The 5fφ level of CH⁶⁺ at R = 5 bohr

An electron in ℝ³ has H = −½Δ − 6/r_A − 1/r_B in atomic units, with A and B fixed 5 apart. In ξ = (r_A+r_B)/5 and η = (r_B−r_A)/5, 5fφ has axial angular momentum m = 3, one node in ξ and no node in η. We enclose the 5fφ eigenvalue E.

Bounds are rounded outwards (lower ones down, upper ones up). Gaps and percentages come from the printed numbers, unless stated otherwise.

At R = 0 the level is the 5f state of charge 7, at −49/50. At large R, 5fφ becomes A's n = 5 parabolic state with n₁ = 1, n₂ = 0, at −18/25.

With E = −(2/25)p², 2r_Ar_B(H−E) splits into
X = −∂(ξ²−1)∂ + 9/(ξ²−1) + p²(ξ²−1) − 35ξ on ξ > 1 and Y = −∂(1−η²)∂ + 9/(1−η²) + p²(1−η²) − 25η on |η| < 1.
Let α be X's second eigenvalue, and β Y's lowest. Both grow with p, and they cancel at the p of 5fφ. So any p and λ with α ≥ λ ≥ −β prove E ≥ −(2/25)p², and the reverse inequalities prove the reverse.

For a lower bound take p = 3.29 and λ = −12.5, and put ν = 35/2p = 250/47 and x = 6.58(ξ−1). Expand in Laguerre functions, f = x^(3/2) e^(−x/2) Σ cₖLₖ⁽³⁾(x), whose squared norms go as the binomials C(k+3,3). X is the diagonal 13.16(k+2) − ν(ν−1) − 35, plus D†D with D = x d/dx + x/2 − 203/47, minus 29.61/(x+13.16). D†D is a sum of squares that link neighbouring k. The last term is −9/4 plus more squares, since f²x/(x+13.16) is the minimum of (f−d)² + xd²/13.16 over a second series d with coefficients dₖ. Dropping the squares that reach k ≥ 3 can only lower X + 12.5. It leaves a diagonal tail ≥ 18.0 and this form, exact in the proof and rounded here:
−21.40c₀² − 32.98c₁² + 49.16c₂² + (2.819c₀ + 4c₁)² + 4(1.819c₁ + 5c₂)² + 2.25(c₀ − d₀)² + 9(c₁ − d₁)² + 22.5(c₂ − d₂)² + 0.6839(d₀ − d₁)² + 3.419(d₁ − d₂)².
Gaussian elimination, here and below on the exact form, gives the pivots 2.93 (d₀), −12.9 (c₀), 13.0 (d₁), 8.19 (c₁), 24.3 (d₂), 4.75 (c₂). Each negative one counts an eigenvalue under λ, and with one negative pivot, α ≥ −12.5.

On series Σ (2l+1)uₗPₗ⁽³⁾(η) of associated Legendre functions, Y − 12.5 has the form Σ C(l+3,6)[(2l+1)(l²+l−37.5)uₗ² + 25(l+4)(uₗ−uₗ₊₁)² + 10.8241(l+4)(l+5)(uₗ−uₗ₊₂)²/(2l+3)]. Dropping the squares that reach l ≥ 9 leaves a tail ≥ 52.5 and this symmetric 6×6 band matrix:
l | diagonal | to l+1 | to l+2 | pivot
3 | 63.85 | −175 | −67.35 | 63.8
4 | 968.4 | −1400 | −495.9 | 489
5 | 7556 | −6300 | −2098 | 2348
6 | 39378 | −21000 | −6668 | 12238
7 | 139123 | −57750 | – | 72872
8 | 335381 | – | – | 258534
With no negative pivot, β ≥ 12.5 and E ≥ −(2/25)(3.29)² ≥ −0.866.

For an upper bound keep every square, but set the coefficients with k ≥ 3 or l ≥ 9 to zero, which can only raise α and β. At p = 3.27, λ = −12.7 and ν = 1750/327, X + 12.7 gives
−21.68c₀² − 34.40c₁² + 44.81c₂² + (2.852c₀ + 4c₁)² + 4(1.852c₁ + 5c₂)² + 10(0.8517c₂)² + 2.25(c₀ − d₀)² + 9(c₁ − d₁)² + 22.5(c₂ − d₂)² + 0.6881(d₀ − d₁)² + 3.440(d₁ − d₂)² + 10.32d₂²,
with pivots 2.94 (d₀), −13.0 (c₀), 13.0 (d₁), 7.42 (c₁), 34.5 (d₂), −13.1 (c₂), so α < −12.7. Y − 12.7 gives Σ C(l+3,6)[(2l+1)(l²+l−37.7)uₗ² + 25(l+4)(uₗ−uₗ₊₁)² + 10.6929(l+4)(l+5)(uₗ−uₗ₊₂)²/(2l+3)], which is about −30653 at (u₃, u₄, u₅, u₆, u₇, u₈) = (200, 65, 18, 4, 1, 0). So β < 12.7 and E < −0.855.

Keeping N Laguerre and L Legendre terms, and tuning p, gives these bounds on E. The spreads are the distances between the two bounds on α, and on β, at the true p.
N | L | α spread | β spread | lower | upper | gap/(−E) | time
0 | 0 | – | – | −1.96 | none | – | 5 ms
3 | 2 | 0.08 | 22 | −1.45 | −0.80 | 76% | 10 ms
3 | 4 | 0.08 | 4 | −0.940 | −0.856 | 9.8% | 7 ms
3 | 6 | 0.08 | 0.03 | −0.8615 | −0.8592 | 0.27% | 7 ms
4 | 8 | 3×10⁻⁵ | 0.0001 | −0.8598740 | −0.8598711 | 0.00034% | 9 ms
5 | 10 | 3×10⁻⁷ | 2×10⁻⁷ | −0.8598714045 | −0.8598713960 | 9.9×10⁻⁷% | 9 ms
The first row, with no squares, solves 12p + 17.5/p − 306.25/p² = 50.25. With long cuts but one whole group of squares omitted, the bound is −1.22 without 25(1−η) (42% too low), −1.06 without p²(1−η²) (23% too low), −0.999 without D†D (16% too low) and −0.873 without the differences of the dₖ (1.5% too low).

Uncertified, the eigenfunctions of X and Y for 5fφ have ⟨ξ⟩ = 1.974, ⟨ξ²⟩ = 4.370, ⟨η⟩ = 0.532 and ⟨η²⟩ = 0.332. So ⟨1/r_A⟩ = (2/5)(1.974 + 0.532)/(4.370 − 0.332) = 0.248, ⟨1/r_B⟩ = (2/5)(1.974 − 0.532)/(4.370 − 0.332) = 0.143. Their unrounded values give ⟨−½Δ⟩ = 0.772 and, by the virial theorem, dE/dR = 0.017.

Changing B's charge at R = 5, cuts that reach a gap of 0.01% before rounding give:
Z_B | p | N | L | E
0 | 3.0 | 4 | 7 | [−0.72006, −0.71999]
0.25 | 3.1 | 4 | 7 | [−0.75448, −0.75441]
0.5 | 3.1 | 4 | 7 | [−0.78926, −0.78920]
0.75 | 3.2 | 4 | 7 | [−0.82441, −0.82435]
1 | 3.3 | 4 | 7 | [−0.85992, −0.85986]
1.25 | 3.3 | 4 | 7 | [−0.89580, −0.89575]
1.5 | 3.4 | 4 | 7 | [−0.93205, −0.93200]